Weighted clusters for a compass–Heisenberg-type model on the NiAs net, K = (1, 1), J = 0.3

Spins 1/2 with Pauli matrices σ = (X, Y, Z) sit on the infinite NiAs net (octahedral and trigonal-prismatic sites). Its 3D cell has four sites (A1, A2, B1, B2), and B1(0,1,0) is B1 shifted by (0,1,0) cells. Each cell's twelve bonds form two symmetry classes:
class 1, K₁ = 1: x-bonds A1–B1, A1–B1(0,1,0), A1–B2, A1–B2(0,−1,0), A2–B1, A2–B1(0,1,0), A2–B2(0,0,1), A2–B2(0,−1,1) (making sheets)
class 2, K₂ = 1: y-bonds A1–B2(1,0,0), A2–B1(−1,0,0); z-bonds A1–B1(−1,0,0), A2–B2(1,0,1) (making chains)
H = Σ K σᵞᵢσᵞⱼ + J Σ σᵢ·σⱼ counts each bond once, with J = 0.3. Here γ is the bond's own axis. Bound the ground-state energy per site, e.

Bounds are rounded outwards (lower ones down, upper ones up). Unless stated otherwise, gaps and percentages come from the printed numbers.

Let k₁, k₂ be the means of ⟨σᵞσᵞ⟩ over each class and c₁, c₂ those of ⟨σ·σ⟩ over each class. Then e = 2k₁ + k₂ + 0.6 c₁ + 0.3 c₂. A symmetry that permutes the bonds' axes permutes X, Y and Z with them, by a rotation that includes time reversal if the permutation is odd. One bond is diagonal in Bell states, with levels −1.9, −0.7, 1.3, 1.3. Term by term, e ≥ −3 × 1.9 = −5.7000.

Any state bounds e from above. These repeat a unit along the given cell vectors, perhaps with commuting or disjoint gates on top, so that interval arithmetic can evaluate them on the infinite lattice.
optimized unit | repeated by | e ≤
four unentangled spins | (1,0,0) (0,1,0) (0,0,1) | −2.9 + 10⁻⁶
four spins with 12 commuting gates exp(−iθSᶻSᶻ), one a bond, in local axes | (1,0,0) (0,1,0) (0,0,1) | −3.0526
one 16-site cluster | (1,2,0) (1,0,1) (1,0,−1) | −2.9997
one 16-site cluster joined by four 4-site gates | (2,2,0) (1,−1,0) (0,1,1) | −3.0348

For Anderson's cluster bound, spread one cell's total couplings, 8 for k₁, 4 for k₂, 2.4 for c₁ and 1.2 for c₂, over the matching terms in a cluster, to make an operator W. Averaged over its symmetry copies, ⟨W⟩ = 4e in the ground state, so e ≥ λ/4 for its lowest eigenvalue λ. The weights can be tuned, and other terms added with weights that cancel over equivalent places, since neither changes that average. These are six of 50 clusters tried with tuned weights, each the best trade-off of bound and simplicity in its size range, except V, picked as a weaker contrast:
I, A1 with four of its six neighbours: A1, B1(−1,0,0), B1, B2, B2(1,0,0)
II, A1 with its six neighbours: A1, B1(−1,0,0), B2(1,0,0), B1, B2, B1(0,1,0), B2(0,−1,0)
III, a class-2 bond with seven of its ten neighbours: A1, B2(1,0,0), B1(−1,0,0), B1, B1(0,1,0), A1(1,0,0), A1(1,1,0), B2, B2(0,−1,0)
IV, A1 with its six neighbours and four further sites: A1, B1(−1,0,0), B2(1,0,0), B1, B2, B1(0,1,0), B2(0,−1,0), A1(1,0,0), A1(−1,0,0), A1(1,1,0), A1(−1,−1,0)
V, B1 with four of its six neighbours and six further sites: B1, A1, A2, A1(0,−1,0), A2(0,−1,0), B2(0,−1,0), B2(0,−1,1), B1(0,1,0), B1(0,−1,0), B1(−1,0,0), B1(−1,−1,0)
VI, A1 with its six neighbours and six further sites: A1, B1(−1,0,0), B2(1,0,0), A2, A2(0,0,−1), B1, B2, B1(0,1,0), B2(0,−1,0), A1(1,0,0), A1(−1,0,0), A1(1,1,0), A1(−1,−1,0)

The table has certified lower bounds on e, with the number of free weights in brackets. The gap is from a row's best bound to the best trial state's energy, relative to that energy's magnitude, 3.0526.
cluster | sites | bonds by class | equal weights | tuned weights | added pair terms | added four-site terms | gap | seconds
I | 5 | 2+2 | −3.3276 | none free | −3.3167 (2) | none free | 8.7% | <0.1
II | 7 | 4+2 | −3.2005 | none free | −3.1960 (3) | none free | 4.7% | 0.1
III | 9 | 6+4 | −3.2829 | −3.1449 (8) | −3.1285 (33) | not run | 2.5% | 2
IV | 11 | 8+6 | −3.3041 | −3.1337 (4) | −3.1228 (13) | not run | 2.3% | 2
V | 11 | 12+4 | −3.3670 | −3.3538 (4) | −3.2179 (16) | not run | 5.4% | 1
VI | 13 | 12+8 | −3.2170 | −3.1146 (8) | −3.0885 (25) | not run | 1.2% | 45
On VI, tuned weights close 62% of the gap from −3.2170 and added pair terms 16%. The 9 sites of III beat the 11 of V by 0.0894.

Number the sites of IV from 1 to 11. Each row's terms share its weight evenly.
for | terms | equal weight | mean in a ground state of that W | tuned weight
k₁ | 1–4, 1–5, 1–6, 1–7 | 4 | −0.853 | 7.5
k₁ | 2–9, 2–11, 3–8, 3–10 | 4 | −0.854 | 0.5
k₂ | 1–2, 1–3 | 4/3 | −0.158 | 1.2
k₂ | 4–8, 5–9, 6–10, 7–11 | 8/3 | −0.412 | 2.8
c₁ | 1–4, 1–5, 1–6, 1–7 | 1.2 | −1.163 | 2.2
c₁ | 2–9, 2–11, 3–8, 3–10 | 1.2 | −1.534 | 0.2
c₂ | 1–2, 1–3 | 0.4 | −1.124 | 1.7
c₂ | 4–8, 5–9, 6–10, 7–11 | 0.8 | −1.739 | −0.5
Equal weights let k₂ be −0.412 on 4–8 but −0.158 on the equivalent 1–2. Tuning gives these two terms the weights 0.70 and 0.60, and both means become −0.204 in a mixture of the tuned W's lowest states. With these rounded weights, interval Cholesky factorization proves W ≥ −12.5360, so e ≥ −3.1340. The table's −3.1337 comes from a separate certificate, with the weights tuned to seven decimals.

That optimum still tells apart operators that the lattice makes equivalent. Added terms equalize the sets (a), (b) and (c) in turn, each the best of up to four tried, using three of the nine further free weights.
set | added terms | mean just before its turn | weight
(a) | Y₁Y₅, Y₁Y₇, Z₁Z₄, Z₁Z₆ | −0.127 | 0.3
(a) | Y₃Y₈, Y₃Y₁₀, Z₂Z₉, Z₂Z₁₁ | −0.108 | −0.3
(b) | X₁X₂, X₁X₃ | −0.934 | 4.5
(b) | X₄X₈, X₅X₉, X₆X₁₀, X₇X₁₁ | −0.946 | −4.5
(c) | Y₂Y₄, Y₂Y₆, Z₃Z₅, Z₃Z₇ | −0.004 | −0.21
(c) | Y₃Y₅, Y₃Y₇, Z₂Z₄, Z₂Z₆ | 0.040 | 0.21
The eight earlier weights are now 4.71, 3.29, 3.69, 0.31, 1.84, 0.56, 0.36, 0.84. With this rounding, W ≥ −12.5003, so e ≥ −3.1251, a gain of 0.0089. With unrounded weights, the three steps bring 10%, 78% and 11% of the gain (99% in all, owing to rounding). The table's −3.1228 comes from a separate certificate, with all 13 free weights tuned to seven decimals.

The best lower bound is the table's entry for VI with added pair terms, whose certificate isn't printed. So −3.0885 ≤ e ≤ −3.0526, which is 0.1526 to 0.1885 below the unentangled state's −2.9. Diagonalizing 16 sites with periods (2,0,0) (1,2,0) (0,0,1) gives an uncertified −3.0612.
uncertified mean | optimum of cluster VI | best trial state | difference × coefficient in e
k₁ | −0.9268 | −0.9482 | −0.0428
k₂ | −0.1659 | −0.1397 | 0.0262
c₁ | −1.1544 | −1.0726 | 0.0491
c₂ | −1.2540 | −1.2433 | 0.0032
The last column adds up to 0.0357, which differs from cluster VI's gap of 0.0359 owing to rounding.

Retuning cluster IV, without added terms, at other values of J gives these bounds, beside its uncertified means:
J | e ≥ | k₁ | k₂ | c₁ | c₂
−0.3 | −1.9194 | −0.88 | −0.21 | −0.53 | 0.87
−0.1 | −2.0044 | −0.94 | −0.18 | −0.82 | 0.96
0.1 | −2.4194 | −0.95 | −0.18 | −1.06 | −1.34
0.5 | −3.8774 | −0.89 | −0.22 | −1.22 | −1.33
0.7 | −4.6362 | −0.86 | −0.23 | −1.25 | −1.32
1.1 | −6.1780 | −0.83 | −0.25 | −1.28 | −1.32
Used as a trial state at another J, the original ground state has energy e + (2c₁ + c₂)(J − 0.3), which can't be below that row's bound. Since e ≤ −3.0526, J = 1.1 gives 2c₁ + c₂ ≥ (−6.1780 + 3.0526)/0.8 ≥ −3.907 and J = 0.1 gives 2c₁ + c₂ ≤ (−2.4194 + 3.0526)/(−0.2) ≤ −3.166.